BH⁵⁺ at a bond length of 0.4: bounding the mean distance from the nucleus of charge 1 from both sides by a moment bootstrap

An electron moves around two fixed nuclei on the z axis: A, of charge 5, at z = −0.2, and B, of charge 1, at z = 0.2. The boron nucleus is A, not B. The electron's distances are a from A and b from B. E is the ground-state energy. In atomic units, without the constant Coulomb energy between A and B,
  H = −∇²/2 + V, with V = −5/a − 1/b.
Take it as known from a trial state that E ≤ −14.9383. The trial state's other means are not bounds, however. The task is to bound the mean distance from the nucleus of charge 1 in the exact state, without a basis set.

The configurations are |a − b| ≤ 0.4 ≤ a + b. Let c = (a² + b² − 0.16)/(2ab), the cosine of the angle between the directions to A and B. The lowest state is unique and has no nodes, so it is a function of a and b. With Δ = ∇²,
  |∇a|² = 1, |∇b|² = 1, ∇a·∇b = c, Δa = 2/a, Δb = 2/b.
The quantity to bound is the mean of O = b. In the trial state, which comes from a large variational calculation, this mean is about 0.472 (computed).

Let ψ be the lowest state, ⟨X⟩ the mean of X with weight |ψ|², and g = ∇ ln ψ. For any function f, ⟨f(H − E)⟩ = 0, which after integrating by parts reads
  ⟨f|g|²/2 + f(V − E) − Δf/4⟩ = 0.
For any vector field Y, integrating by parts gives
  ⟨Y·g + div Y/2⟩ = 0,
where div(h∇v) = ∇h·∇v + hΔv. Here Y and ∇f must stay bounded near the charges, have no jumps, and grow at most like a power, so that no boundary term is left. The bootstrap keeps a few of these identities, forgets that they come from a wave function, and allows any probability distribution of the configuration and of g that satisfies them. The bound is the most extreme mean of any allowed distribution. An identity that this distribution already satisfies can't improve it alone. One that it violates may not either, if other distributions tie with it. To prove a bound, add the identities with multipliers, so that f and Y become sums. Completing the square in g gives
  ⟨f(V − E) − Δf/4 + div Y/2 − |Y|²/(2f)⟩ ≤ 0, provided that f ≥ 0.
As f ≥ 0, this stays true with E raised to −14.9383. Call the function in these brackets U. Then if O + U ≥ C everywhere, ⟨O⟩ ≥ C, and if O − U ≤ C everywhere, ⟨O⟩ ≤ C. “Proved” means that this was verified rigorously for all configurations by Bernstein subdivision. Proved bounds are rounded outwards. Limits are for ε → 0⁺, and a vanishing probability can still add to a mean that is large there. The distributions are rounded, so they meet even the kept identities only to within about 3% of their terms.

Each round scans a list of 27 simple identities (26 for the upper bound) for single additions, taking each f with its matching Y. It also looks for groups, by adding all the identities up to some degree and, if they gain, dropping the least useful in turn. It sets aside additions that gain too little, are numerically doubtful, or would bring more than 6 new identities or 14 in all. Of the rest it keeps the one with the largest estimate of ln(old gap/new gap)/(n + 1), even if another has a better bound. Here n is the number of identities added, and the gap is to the trial state's mean of O. Any other additions shown are picked afterwards, and only if their bounds are worse and don't nearly tie. The tests on the distributions also come afterwards, and play no part in the choice.

First the lower bound. Start with (1), (2) and (3):
  (1) f = 1: ⟨|g|²⟩/2 − 5⟨1/a⟩ − ⟨1/b⟩ − E = 0.
  (2) Y = ∇a: ⟨∇a·g⟩ + ⟨1/a⟩ = 0.
  (3) Y = ∇b: ⟨∇b·g⟩ + ⟨1/b⟩ = 0.
With f = 0.006 and Y = 0.03∇a + 0.02∇b, ⟨O⟩ ≥ 0.11 is proved.
The allowed distribution with the smallest ⟨O⟩ is about this one (computed), which no wave function has:
  probability 1 at a = 0.518, b = 0.118 (on the axis, on the side of B), with g = −5∇a − 3.33∇b
  probability 6.5ε at a = ε, b = 0.4 + ε (at A), with g = −5∇a − 3.33∇b

Round 1. Some of the candidate identities, tested on this distribution with E = −14.9383:
  (4) f = b: ⟨b|g|²⟩/2 − ⟨1/b⟩/2 − 1 − 5⟨b/a⟩ − E⟨b⟩ = 0.
    Here the left side is 4.1 − 4.2 − 1.0 − 14.1 + 1.8 ≈ −13.4.
  (5) Y = b∇a: ⟨b∇a·g⟩ + ⟨b/a⟩ + ⟨c⟩/2 = 0.
    Here the left side is −0.98 + 2.83 + 0.50 ≈ 2.35.
  (6) Y = b∇b: ⟨b∇b·g⟩ + 3/2 = 0.
    Here the left side is −0.98 + 1.50 ≈ 0.52.
  (7) f = ab: ⟨ab|g|²⟩/2 − ⟨a/b⟩/2 − ⟨b/a⟩/2 − ⟨a⟩ − 5⟨b⟩ − ⟨c⟩/2 − E⟨ab⟩ = 0.
    Here the left side is 2.12 − 2.19 − 1.41 − 0.52 − 0.59 − 0.50 + 0.91 ≈ −2.18.
  (8) Y = ab∇a: ⟨ab∇a·g⟩ + 3⟨b⟩/2 + ⟨ac⟩/2 = 0.
    Here the left side is −0.509 + 0.177 + 0.259 ≈ −0.073.
  (9) Y = ab∇b: ⟨ab∇b·g⟩ + 3⟨a⟩/2 + ⟨bc⟩/2 = 0.
    Here the left side is −0.509 + 0.777 + 0.059 ≈ 0.327.
  (10) Y = a∇a: ⟨a∇a·g⟩ + 3/2 = 0.
    Here the left side is −4.31 + 1.50 ≈ −2.81.
Adding identities to those kept so far would give (computed):
  (4), (5) and (6): ⟨O⟩ ≥ 0.31
  (7), (8) and (9): ⟨O⟩ ≥ 0.24
  (4), (5) and (10): ⟨O⟩ ≥ 0.40
Keep (4), (5) and (10). Leaving one of them out would give, for example (computed):
  (4) and (5) alone: ⟨O⟩ ≥ 0.30
  (4) and (10) alone: ⟨O⟩ ≥ 0.23
With f = 0.0576 + 0.0504b and Y = (0.19 − 0.08a + 0.5b)∇a + 0.1∇b, ⟨O⟩ ≥ 0.398 is proved.
The allowed distribution with the smallest ⟨O⟩ is about this one (computed), which no wave function has:
  probability 0.52 at a = 0.137, b = 0.537 (on the axis, on the side of A), with g = −5.29∇a − 1.2∇b
  probability 0.48 at a = 0.364, b = 0.158 (on the side of B), with g = −3.66∇a − 1.53∇b
  probability 0.047ε at a = 1/ε, b = 1/ε + 0.4 (far away, on the axis, on the side of A), with g = −8.33∇a

Round 2. Some of the candidate identities, tested on this distribution with E = −14.9383:
  (11) f = a: ⟨a|g|²⟩/2 − ⟨1/a⟩/2 − 5 − ⟨a/b⟩ − E⟨a⟩ = 0.
    Here the left side is 4.48 − 2.56 − 5.00 − 1.24 + 4.38 ≈ 0.06.
  (12) Y = a∇b: ⟨a∇b·g⟩ + ⟨a/b⟩ + ⟨c⟩/2 = 0.
    Here the left side is −1.11 + 1.24 + 0.25 ≈ 0.38.
  (6) as above.
    Here the left side is −2.31 + 1.50 ≈ −0.81.
  (13) f = b²: ⟨b²|g|²⟩/2 − 3/2 − 5⟨b²/a⟩ − ⟨b⟩ − E⟨b²⟩ = 0.
    Here the left side tends to +∞.
  (14) Y = b²∇a: ⟨b²∇a·g⟩ + ⟨b²/a⟩ + ⟨bc⟩ = 0.
    Here the left side tends to −∞.
  (15) Y = b²∇b: ⟨b²∇b·g⟩ + 2⟨b⟩ = 0.
    Here the left side tends to −∞.
  (16) f = a²: ⟨a²|g|²⟩/2 − 3/2 − ⟨a²/b⟩ − 5⟨a⟩ − E⟨a²⟩ = 0.
    Here the left side tends to +∞.
  (17) Y = a²∇a: ⟨a²∇a·g⟩ + 2⟨a⟩ = 0.
    Here the left side tends to −∞.
  (18) Y = a²∇b: ⟨a²∇b·g⟩ + ⟨a²/b⟩ + ⟨ac⟩ = 0.
    Here the left side tends to −∞.
Adding identities to those kept so far would give (computed):
  (11) and (12): ⟨O⟩ ≥ 0.412
  (6): ⟨O⟩ ≥ 0.414
  (13), (14) and (15): ⟨O⟩ ≥ 0.431
  (16), (17) and (18): ⟨O⟩ ≥ 0.435
Keep (16), (17) and (18). Leaving one of them out would give, for example (computed):
  (16) and (17) alone: ⟨O⟩ ≥ 0.407
  (16) and (18) alone: ⟨O⟩ ≥ 0.433
With f = 0.1213 − 0.0748b + 0.027a² and Y = (0.561 + 0.05a − 0.26b − 0.3a²)∇a + (0.026 + 0.4a²)∇b, ⟨O⟩ ≥ 0.434 is proved.
The allowed distribution with the smallest ⟨O⟩ is about this one (computed), which no wave function has:
  probability 0.563 at a = 0.293, b = 0.261 (on the side of B), with g = −4.63∇a − 0.58∇b
  probability 0.23 at a = 0.17, b = 0.57 (on the axis, on the side of A), with g = −5.19∇a − 0.47∇b
  probability 0.12 at a = 0.144, b = 0.544 (on the axis, on the side of A), with g = −5.18∇a − 0.42∇b
  probability 0.083 at a = 0.68, b = 1.08 (on the axis, on the side of A), with g = −3.31∇a − 3.98∇b
  probability 0.004 at a = 0.46, b = 0.06 (on the axis, on the side of B), with g = −4.12∇a − 0.9∇b
  probability 0.96ε at a = ε, b = 0.4 + ε (at A), with g = −5∇a − 0.28∇b

Round 3. Some of the candidate identities, tested on this distribution with E = −14.9383:
  (6) as above.
    Here the left side is −1.82 + 1.50 ≈ −0.32.
  (12) as above.
    Here the left side is −0.804 + 0.815 + 0.207 ≈ 0.218.
Adding identities to those kept so far would give (computed):
  (6): ⟨O⟩ ≥ 0.438
  (12): ⟨O⟩ ≥ 0.449
Keep (12). With f = 0.15737 − 0.092b + 0.02a² and Y = (0.771 + 0.035a − 0.42b − 0.4a²)∇a + (−0.0016 + 0.15a + 0.4a²)∇b, ⟨O⟩ ≥ 0.448 is proved.
The allowed distribution with the smallest ⟨O⟩ is about this one (computed), which no wave function has:
  probability 0.673 at a = 0.206, b = 0.375 (on the side of A), with g = −4.88∇a − 0.37∇b
  probability 0.18 at a = 0.47, b = 0.87 (on the axis, on the side of A), with g = −4.08∇a − 1.92∇b
  probability 0.092 at a = 0.59, b = 0.19 (on the axis, on the side of B), with g = −3.9∇a − 1.54∇b
  probability 0.055 at a = 0.04, b = 0.44 (on the axis, on the side of A), with g = −5.02∇a − 0.043∇b

Round 4. Some of the candidate identities, tested on this distribution with E = −14.9383:
  (11) as above.
    Here the left side is 4.05 − 2.59 − 5.00 − 0.76 + 4.18 ≈ −0.12.
  (9) as above.
    Here the left side is −0.560 + 0.420 + 0.118 ≈ −0.022.
  (7) as above.
    Here the left side is 2.13 − 0.38 − 1.10 − 0.28 − 2.25 − 0.21 + 2.04 ≈ −0.05.
  (8) as above.
    Here the left side is −0.759 + 0.676 + 0.081 ≈ −0.002.
  (6) as above.
    Here the left side is −1.43 + 1.50 ≈ 0.07.
  (14) as above.
    Here the left side is −1.36 + 1.02 + 0.24 ≈ −0.10.
Adding identities to those kept so far would give (computed):
  (11): ⟨O⟩ ≥ 0.4507
  (9): ⟨O⟩ ≥ 0.4522
  (7), (8) and (9): ⟨O⟩ ≥ 0.4608
  (6): no gain (meaning under about 1% of what is left to gain)
  (14): ⟨O⟩ ≥ 0.4532
Keep (7), (8) and (9). Leaving one of them out would give, for example (computed):
  (7) and (8) alone: ⟨O⟩ ≥ 0.4528
  (7) and (9) alone: ⟨O⟩ ≥ 0.4525
With f = 0.23809 − 0.1374b − 0.14a² + 0.18ab and Y = (1.113 − 0.345a − 0.4b − 0.9a² + 1.2ab)∇a + (0.0128 + 0.37a + 0.14a² − 0.35ab)∇b, ⟨O⟩ ≥ 0.4604 is proved.

Now the upper bound. Start with (1), (2) and (3).
No bound is found with these alone, so the search first adds (13), (14) and (15).
With f = 0.0124 + 0.158b² and Y = (0.08 + 0.7b²)∇a + (0.013 + 0.12b²)∇b, ⟨O⟩ ≤ 0.498 is proved.
The allowed distribution with the largest ⟨O⟩ is about this one (computed), which no wave function has:
  probability 0.615 at a = 0.23, b = 0.473 (on the side of A), with g = −4.96∇a − 0.83∇b
  probability 0.21 at a = 0.305, b = 0.705 (on the axis, on the side of A), with g = −4.71∇a − 0.8∇b
  probability 0.15 at a = 0.09, b = 0.32 (on the side of A), with g = −5.31∇a − 0.88∇b
  probability 0.025 at a = 0.11, b = 0.34 (on the side of A), with g = −5.25∇a − 0.88∇b
  probability 0.55ε at a = 0.4 + ε, b = ε (at B), with g = −6.45∇a − ∇b

Round 1. Some of the candidate identities, tested on this distribution with E = −14.9383:
  (7) as above.
    Here the left side is 1.74 − 0.33 − 1.18 − 0.22 − 2.48 − 0.20 + 1.75 ≈ −0.92.
  (8) as above.
    Here the left side is −0.635 + 0.743 + 0.064 ≈ 0.172.
  (9) as above.
    Here the left side is −0.465 + 0.333 + 0.130 ≈ −0.002.
  (6) as above.
    Here the left side is −1.64 + 1.50 ≈ −0.14.
  (11) as above.
    Here the left side is 3.25 − 2.63 − 5.00 − 0.66 + 3.31 ≈ −1.73.
  (10) as above.
    Here the left side is −1.19 + 1.50 ≈ 0.31.
  (12) as above.
    Here the left side is −0.793 + 0.660 + 0.200 ≈ 0.067.
Adding identities to those kept so far would give (computed):
  (7), (8) and (9): ⟨O⟩ ≤ 0.4858
  (10), (11) and (12): ⟨O⟩ ≤ 0.4847
  (6) and (11): ⟨O⟩ ≤ 0.4835
  (8): ⟨O⟩ ≤ 0.4907
Keep (6) and (11). Leaving one of them out would give, for example (computed):
  (6) alone: ⟨O⟩ ≤ 0.4925
  (11) alone: ⟨O⟩ ≤ 0.4901
With f = 0.02424 − 0.0046a + 0.1256b² and Y = (0.14 + 0.5b²)∇a + (0.0225 − 0.08b + 0.17b²)∇b, ⟨O⟩ ≤ 0.4837 is proved.
The allowed distribution with the largest ⟨O⟩ is about this one (computed), which no wave function has:
  probability 0.603 at a = 0.144, b = 0.381 (on the side of A), with g = −5.08∇a − 0.4∇b
  probability 0.27 at a = 0.305, b = 0.705 (on the axis, on the side of A), with g = −4.56∇a − 0.59∇b
  probability 0.099 at a = 1.02, b = 0.62 (on the axis, on the side of B), with g = −4.9∇a − 0.56∇b
  probability 0.028 at a = 0.466, b = 0.066 (on the axis, on the side of B), with g = −6.28∇a − 0.79∇b
  probability 0.023ε at a = 0.4 + ε, b = ε (at B), with g = −6.25∇a − ∇b

Round 2. Some of the candidate identities, tested on this distribution with E = −14.9383:
  (7) as above.
    Here the left side is 2.16 − 0.36 − 1.14 − 0.28 − 2.42 − 0.21 + 2.31 ≈ 0.06.
  (19) Y = b³∇b: ⟨b³∇b·g⟩ + 5⟨b²⟩/2 = 0.
    Here the left side is −0.639 + 0.650 ≈ 0.011.
  (20) f = a²b: ⟨a²b|g|²⟩/2 − ⟨a²/b⟩/2 − 3⟨b⟩/2 − ⟨a²⟩ − 5⟨ab⟩ − ⟨ac⟩ − E⟨a²b⟩ = 0.
    Here the left side is 1.26 − 0.17 − 0.72 − 0.15 − 0.77 − 0.20 + 1.30 ≈ 0.55.
  (21) Y = b³∇a: ⟨b³∇a·g⟩ + ⟨b³/a⟩ + 3⟨b²c⟩/2 = 0.
    Here the left side is −0.786 + 0.565 + 0.266 ≈ 0.045.
  (17) as above.
    Here the left side is −0.799 + 0.566 ≈ −0.233.
  (12) as above.
    Here the left side is −1.13 + 0.71 + 0.21 ≈ −0.21.
  (5) as above.
    Here the left side is −2.50 + 2.28 + 0.21 ≈ −0.01.
Adding identities to those kept so far would give (computed):
  (17): ⟨O⟩ ≤ 0.4830
  (12): ⟨O⟩ ≤ 0.4828
  (5): no gain
  (7), (19), (20) and (21): ⟨O⟩ ≤ 0.4792
Keep (7), (19), (20) and (21). Leaving one of them out would give, for example (computed):
  (7), (19) and (20) alone: ⟨O⟩ ≤ 0.4822
  (7), (20) and (21) alone: ⟨O⟩ ≤ 0.4816
With f = 0.01454 − 0.0032a − 0.007ab + 0.134b² + 0.005a²b and Y = (0.0988 + 0.45b² + 0.1b³)∇a + (0.0123 − 0.07b + 0.24b² − 0.08b³)∇b, ⟨O⟩ ≤ 0.4795 is proved.
The allowed distribution with the largest ⟨O⟩ is about this one (computed), which no wave function has:
  probability 0.463 at a = 0.158, b = 0.358 (on the side of A), with g = −5.22∇a − 0.46∇b
  probability 0.28 at a = 0.513, b = 0.619 (on the side of A), with g = −4.69∇a − 0.67∇b
  probability 0.15 at a = 0.094, b = 0.494 (on the axis, on the side of A), with g = −4.73∇a − 0.57∇b
  probability 0.069 at a = 0.51, b = 0.91 (on the axis, on the side of A), with g = −4.49∇a − 0.71∇b
  probability 0.038 at a = 0.464, b = 0.064 (on the axis, on the side of B), with g = −7.48∇a − 0.65∇b

Round 3. Some of the candidate identities, tested on this distribution with E = −14.9383:
  (4) as above.
    Here the left side is 6.6 − 1.4 − 1.0 − 11.5 + 7.1 ≈ −0.2.
  (5) as above.
    Here the left side is −2.50 + 2.30 + 0.22 ≈ 0.02.
  (10) as above.
    Here the left side is −1.53 + 1.50 ≈ −0.03.
Adding identities to those kept so far would give (computed):
  (4) and (5): ⟨O⟩ ≤ 0.4778
  (4) and (10): ⟨O⟩ ≤ 0.4766
Keep (4) and (10). Leaving one of them out would give, for example (computed):
  (10) alone: ⟨O⟩ ≤ 0.4775
  (4) alone: ⟨O⟩ ≤ 0.4780
With f = 0.04316 − 0.0364a − 0.014b + 0.003ab + 0.1594b² + 0.003a²b and Y = (0.2116 − 0.15a + 0.46b² + 0.196b³)∇a + (0.02302 − 0.12b + 0.394b² − 0.18b³)∇b, ⟨O⟩ ≤ 0.4768 is proved.

Together, 0.4604 ≤ ⟨O⟩ ≤ 0.4768.